Delsarte–Yudin bounds for 55 pure states on ℂP² with the Yukawa repulsion exp(−4r)/r

N = 55 pure states of a system with 3 levels act as classical particles. Unit vectors x and y have the distance r = √(1 − |⟨x,y⟩|²). The energy E sums exp(−4r)/r over all 1485 pairs, and E₀ is its minimum.

Bounds are rounded outwards (lower ones down, upper ones up). Gaps come from the printed bounds, and shares of the gap are rounded so that they add up.

Write exp(−4r)/r as f(t), with t = |⟨x,y⟩|². The zonal polynomials of ℂP² are P₁ = (3t − 1)/2, P₂ = (10t² − 8t + 1)/3, P₃ = (35t³ − 45t² + 15t − 1)/4, P₄ = (126t⁴ − 224t³ + 126t² − 24t + 1)/5, P₅ = (462t⁵ − 1050t⁴ + 840t³ − 280t² + 35t − 1)/6, … By the addition theorem, each structure factor S_k = 1 + (2/55) Σ_pairs P_k(t) is a sum of squares. For h = Σ c_k P_k,
E = 1512.5 c₀ − 27.5 h(1) + Σ_pairs (f − h) + 27.5 Σ_(k≥1) c_k S_k,
so E₀ ≥ 1512.5 c₀ − 27.5 h(1) if h ≤ f and c₁, c₂, … ≥ 0.

Where should h touch f? The uniform moments are ⟨t^j⟩ = 1/3, 1/6, 1/10, 1/15, 1/21, … If S₁ to S_m vanished, a particle's 54 partners would have Σ t^j = 55⟨t^j⟩ − 1 = 52/3, 49/6, 9/2, 8/3, 34/21, … up to j = m. Rule m, the Gauss or Radau quadrature for these sums, puts w partners at each root t of a polynomial. As f's derivatives are nonnegative, its Hermite interpolant there is an h ≤ f. Each has c_k ≥ 0, and proves E₀ ≥ 27.5 Σ w f. The last column is the rule's own 1 + Σ w P_(m+1)(t), which no real configuration can make negative. All entries are calculated from the unrounded t and w.
m | polynomial | t (w) | f(t) | lower bound | S_(m+1)
1 | 81t − 26 | 0.321 (54) | 0.04494 | 66.7 | −8.7
2 | t(104t − 49) | 0 (17.21), 0.471 (36.79) | 0.01832, 0.07499 | 84.5 | −5.7
3 | 460t² − 332t + 37 | 0.138 (31.83), 0.584 (22.17) | 0.02625, 0.1175 | 94.61 | −1.9
4 | t(37t² − 31t + 5) | 0 (6.97), 0.218 (29.41), 0.620 (17.62) | 0.01832, 0.03290, 0.1377 | 96.830 | 0.55
At m = 5, 133t³ − 99t² + 9t + 1 has a root outside (0, 1). Rule 4 has S₆ = 4.5, S₇ = −1.3, S₈ = 0.85, S₉ = 1.1, S₁₀ = 1.5.

For an explicit h of degree 4, round the nodes to 0, 0.2, 0.2, 0.6, 0.6 (doubled where h is tangent). Calculated unrounded and shown to 6 decimals, f's divided differences are
order 0: 0.018316, 0.031237, 0.031237, 0.125974, 0.125974
order 1: 0.064609, 0.089373, 0.236842, 0.555834
order 2: 0.123817, 0.368674, 0.797479
order 3: 0.408096, 1.072012
order 4: 1.106527
h = 0.018316 + 0.064609t + 0.123817t(t − 0.2) + 0.408096t(t − 0.2)² + 1.106527t(t − 0.2)²(t − 0.6)
= 0.018316 + 0.029613t + 0.270406t² − 0.698431t³ + 1.106527t⁴
= 0.07718 + 0.221813 P₁ + 0.23853 P₂ + 0.144997 P₃ + 0.04391 P₄.
Here f − h = t(t − 0.2)²(t − 0.6)² f⁽⁵⁾(ξ)/120 ≥ 0, h(1) = 0.72643 and E₀ ≥ 96.75.

Rule 4 violates S₇ ≥ 0. Linear programs go further, with h ≤ f proved in interval arithmetic.
degree | k > 4 held at S_k ≈ 0 | nearest shells t (w) with w ≥ 0.01, uncertified | lower bound | next S_k ≤ −0.002 (k ≤ 18) | seconds
7 | 7 | 0.024 (9.44), 0.234 (27.42), 0.623 (17.14) | 96.955 | S₈ = −0.45 | 0.05
8 | 7, 8 | 0.082 (7.75), 0.247 (24.8), 0.625 (16.92) | 97.001 | – | 0.06

The best of 1000 numerical descents has, numerically, 9 kinds of site, with t from 0 to 0.697. Its verified energy gives 97.001 ≤ E₀ ≤ 97.568. Random positions average 141.43, so the correlation energy (the amount that the upper bound saves) is 43.86. Relative to the correlation energy, the gap is 70% at degree 1, 30% at 2, 6.7% at 3, 1.7% at 4, 1.4% at 7 and 1.3% at 8.

Of the remaining gap of 0.567, Σ (f − h) supplies 57.9% (all shares are uncertified, and from unrounded values). Here the trial's pairs are assigned to the relaxed optimum's nearest shell in t:
r | partners, relaxed | partners, trial | share of gap
0.613 | 16.9 | 17.13 | 48.1%
0.868 | 24.8 | 22.15 | 8.9%
0.958 | 7.75 | 9.93 | 0.6%
1.000 | 4.54 | 4.8 | 0.3%
The S_k supply 42.1%. Forbidding P_k at degree 8 adds the last column to the relative gap. A 0 means zero within the solvers' tolerance.
k | c_k | relaxed S_k | trial S_k | share of gap | loss
1 | 0.226 | 0 | 0.00028 | 0.3% | 142%
2 | 0.248 | 0 | 0.0024 | 2.9% | 60%
3 | 0.155 | 0 | 0.0032 | 2.4% | 26%
4 | 0.0500 | 0 | 0.039 | 9.5% | 4.3%
5 | 0 | 0.87 | 1.3 | 0% | 0
6 | 0 | 3.5 | 2.5 | 0% | 0
7 | 0.00776 | 0 | 0.40 | 14.9% | 0.39%
8 | 0.00439 | 0 | 0.57 | 12.1% | 0.10%

No slack term can exceed the gap, so a ground state has every r ≥ 0.28 (by interval bounds on the last f − h; the trial's least is 0.550) and S₁ ≤ 0.567/(27.5c₁) ≤ 0.092.